Proving the ground-state spin of a seven-site cluster with 13 bonds as a site energy varies

The seven sites have one orbital each, and the 13 bonds are 1–2–…–7, 2–4, 2–6, 2–7, 3–7, 4–6, 4–7 and 5–7. The Hamiltonian is H = −Σ tᵢⱼhᵢⱼ + U Σ nᵢ↑nᵢ↓, where hᵢⱼ = Σσ (c†ᵢσ cⱼσ + h.c.) hops along a bond. The hopping tᵢⱼ is 0.3 on 4–6 and 6–7, and 1 on the other bonds, with U = 4.

Let H(λ) be this Hamiltonian with the energy of sites 4 and 7 lowered by λ. E(S) is the finite model's lowest energy with five electrons and total spin S. Which spin is lowest at each point of 1.5 ≤ λ ≤ 6?

Lower bounds are rounded down, intervals where the spin is proved are rounded inwards, and those that contain a crossing outwards. Percentages come from the printed intervals.

Values on a grid prove nothing in between, but each E is a minimum of functions linear in λ, and so is concave. It therefore lies above the chord through any two lower bounds, between their points, and below the straight line ⟨H(λ)⟩ of any one trial state, whose slope is that state's occupation of the shifted sites, with a minus sign. The lower bounds below come from verified Cholesky factorizations (the numbers of multiplets are 490 for S = 1/2 and 224 for S = 3/2; 1.2 s in all), and the lines from the lowest state at each point, rounded upwards.

λ | E(1/2) ≥ | line above E(1/2) | E(3/2) ≥ | line above E(3/2) | other spins ≥
1.5 | −9.1874 | −6.9989 − 1.4589λ | −8.8426 | −5.7714 − 2.0473λ | −6.1340
2.05 | −10.0237 | −5.7105 − 2.1039λ | −9.9915 | −5.6237 − 2.1305λ | −7.1463
2.5 | −10.9849 | −5.5646 − 2.168λ | −10.9655 | −5.4701 − 2.1981λ | −7.9904
3 | −12.0868 | −5.3682 − 2.2395λ | −12.0832 | −5.2658 − 2.2724λ | −8.9409
3.2 | −12.5376 | −5.2795 − 2.2681λ | −12.5406 | −5.1747 − 2.3018λ | −9.3241
3.5 | −13.2245 | −5.1358 − 2.311λ | −13.2377 | −5.0288 − 2.3453λ | −9.9015
4 | −14.3978 | −4.8692 − 2.3821λ | −14.4282 | −4.7641 − 2.416λ | −10.8698
5 | −16.8490 | −4.257 − 2.5183λ | −16.9105 | −4.1829 − 2.5454λ | −12.8223
5.2 | −17.4333 | −0.1568 − 3.3223λ | −17.4220 | −4.0635 − 2.5689λ | −13.2147
6 | −20.1699 | 0.8565 − 3.5043λ | −19.5117 | −3.5943 − 2.6528λ | −14.7889

The lines above E(3/2) from λ = 4 and 5 meet at λ ≈ 4.4915, at a height of −15.6156. The nearest rival chord, under E(1/2), is at −15.6026 there and clears both ends too, so S = 3/2 on that whole interval. Between λ = 3 and 3.2, the chord under E(3/2) minus the line −5.3682 − 2.2395λ above E(1/2) goes from 0.0035 to −0.0060, which gives S = 1/2 from 3 up to 3.073. Between λ = 3.2 and 3, the chord under E(1/2) minus the line −5.1747 − 2.3018λ above E(3/2) goes from 0.00286 to −0.0067, which gives S = 3/2 from 3.2 down to 3.141. The points were chosen one at a time, each near the middle of a stretch that was still open, skipping any where the two lowest E(S) nearly tie numerically at both ends. Using every interval's chords and the lines from its two ends, they decide this much:

point added | proved | share of the range left open
1.5 and 6 | S = 1/2 on (1.5, 1.87) and (5.42, 6) | 79%
4 | S = 1/2 on (1.5, 1.94) and (5.32, 6); S = 3/2 on (3.91, 4.06) | 72%
3 | S = 1/2 on (1.5, 1.99), (2.96, 3.03) and (5.32, 6); S = 3/2 on (3.72, 4.06) | 65%
5 | S = 1/2 on (1.5, 1.99), (2.96, 3.03) and (5.28, 6); S = 3/2 on (3.72, 5.07) | 42%
2.5 | S = 1/2 on (1.5, 2.01), (2.08, 3.03) and (5.28, 6); S = 3/2 on (3.72, 5.07) | 22%
3.5 | S = 1/2 on (1.5, 2.01), (2.08, 3.05) and (5.28, 6); S = 3/2 on (3.32, 5.07) | 12%
3.2 | S = 1/2 on (1.5, 2.01), (2.08, 3.07) and (5.28, 6); S = 3/2 on (3.15, 5.07) | 8.0%
5.2 | S = 1/2 on (1.5, 2.019), (2.077, 3.073) and (5.186, 6); S = 3/2 on (3.141, 5.167) | 3.2%
2.05 | S = 1/2 on (1.5, 3.073) and (5.186, 6); S = 3/2 on (3.141, 5.167) | 1.9%

The doublet and the quartet cross somewhere in 3.073 ≤ λ ≤ 3.141. At λ = 3.2 their lines' slopes are −2.2681 and −2.3018, so raising λ favours the quartet. The quartet and the doublet cross somewhere in 5.167 ≤ λ ≤ 5.186. At λ = 5.2 their lines' slopes are −2.5689 and −3.3223, so raising λ favours the doublet.